Three electrons on a ring with two barriers

Three electrons (ħ = m = 1) move in the continuum on a ring of circumference 12, with −6 ≤ x ≤ 6, in the potential v(x) = χ[−3.5, −2.5] + 2χ[2.5, 3.5], where χ is 1 on its interval and 0 elsewhere. They have the softened Coulomb repulsion w(r) = 1/√(r² + 1) along the chord r = (12/π)|sin(πΔx/12)|. E is the lowest doublet without flux. What does a flux Φ of half a quantum do?

Bounds, including those on w and one-electron levels, are rounded outwards (lower ones down, upper ones up). Tabulated gaps come from the printed numbers.

The lowest one-electron levels are:
Φ | orbital | free wavenumber | energy to first order in v | certified at least
0 | 1 | 0 | 0 + 0.250 | 0.106
0 | 2, 3 | ±(1/6)π | 0.137 + 0.250 ± 0.239 | 0.146, 0.423
0 | 4, 5 | ±(1/3)π | 0.548 + 0.250 ± 0.207 | 0.583, 0.950
½ | 1, 2 | ±(1/12)π | 0.034 + 0.250 ± 0.082 | 0.115, 0.132
½ | 3, 4 | ±(1/4)π | 0.308 + 0.250 ± 0.075 | 0.463, 0.526
Dropping w gives E ≥ 2 × 0.106 + 0.146 = 0.358, and w ≥ w(12/π) ≥ 0.253 for each of three pairs raises that to 1.117.

A preliminary trial state gives E ≤ 1.54. Bazley's inequality w ≥ P[P(w + c)⁻¹P]⁻¹P − c holds for any projection P and shift c > 0. If P keeps the orbital products with energy under the cutoff 1.54 + 3c, all others stay at or above 1.54, and a finite matrix gives the bound. Projected singly, the pairs in the orbitals (1,1,2), even or odd under exchange, would trade means for harmonic means:
pair | number | ⟨w⟩ | 1/⟨1/(w + 0.2)⟩ − 0.2
(1,1) even | 1 | 0.472 | 0.401
(1,2) odd | 1.5 | 0.476 − 0.194 ≈ 0.282 | 0.278
(1,2) even | 0.5 | 0.476 + 0.194 ≈ 0.670 | 0.610
First order is about 0.358 + 0.472 + 1.5 × 0.282 + 0.5 × 0.670 ≈ 1.588. The cutoff 2.14 keeps 54 doublets and gives 1.529. The best trial state's main configurations in the first eight orbitals have these uncertified weights.
orbitals | energy | in that matrix's lowest state | in the best trial state
(1,1,2) | 2 × 0.106 + 0.146 = 0.358 | 0.9332 | 0.9269
(2,3,3) | 0.146 + 2 × 0.423 = 0.992 | 0.0212 | 0.0221
(1,3,4) | 0.106 + 0.423 + 0.583 = 1.112 | 0.0184 | 0.0203
(1,2,5) | 0.106 + 0.146 + 0.950 = 1.202 | 0.0136 | 0.0150
(2,4,4) | 0.146 + 2 × 0.583 = 1.312 | 0.0042 | 0.0048
(1,2,3) | 0.106 + 0.146 + 0.423 = 0.675 | 0.0046 | 0.0048
(1,1,4) | 2 × 0.106 + 0.583 = 0.795 | 0.0024 | 0.0025
all others | – | 0.0024 | 0.0036

Rayleigh–Ritz gives upper bounds, and gaps are relative to w's effect, 1.17.
c | cutoff | states | lower | upper | gap | time
0.2 | 2.14 | 54 | 1.5293 | 1.5345 | 0.44% | 30 ms
0.7 | 3.64 | 138 | 1.53201 | 1.53274 | 0.062% | 40 ms
1.5 | 6.04 | 339 | 1.53241 | 1.53257 | 0.014% | 80 ms
3 | 10.54 | 842 | 1.532490 | 1.532530 | 0.0034% | 0.36 s
At the fixed cutoff 6.04, c = 0.075 gives 1.53217, c = 0.75 gives 1.53235, c = 1.5 gives 1.53241 and c = 1.65 gives only the omitted states' 6.04 − 3 × 1.65 = 1.09. Altogether 1.532490 ≤ E ≤ 1.532530. Even without w, the enclosures of the orbital energies would leave a gap of 2.2×10⁻⁵.

The same method encloses the other states.
state | bound without w | main orbitals and weight | lower | upper | minus E
lowest quartet at Φ = 0 | 0.675 | (1,2,3), 99% | 1.678582 | 1.678630 | [0.146052, 0.146140]
lowest doublet at Φ = ½ | 0.362 | (1,1,2), 91% | 1.537720 | 1.537762 | [0.005190, 0.005272]
lowest quartet at Φ = ½ | 0.710 | (1,2,3), 99% | 1.716689 | 1.716729 | [0.184159, 0.184239]
The flux raises the ground state by between 0.005190 and 0.005272. The ground state is a doublet at both fluxes.

Other repulsions give:
w | ground state at Φ = 0 | at Φ = ½ | shift
0.1/√(r² + 1) | doublet [0.48059, 0.48062] | doublet [0.48639, 0.48642] | [0.00577, 0.00583]
0.25/√(r² + 1) | doublet [0.66213, 0.66217] | doublet [0.66827, 0.66832] | [0.00610, 0.00619]
0.5/√(r² + 1) | doublet [0.95913, 0.95920] | doublet [0.96547, 0.96554] | [0.00627, 0.00641]
1.5/√(r² + 1) | doublet [2.07996, 2.08002] | doublet [2.08213, 2.08221] | [0.00211, 0.00225]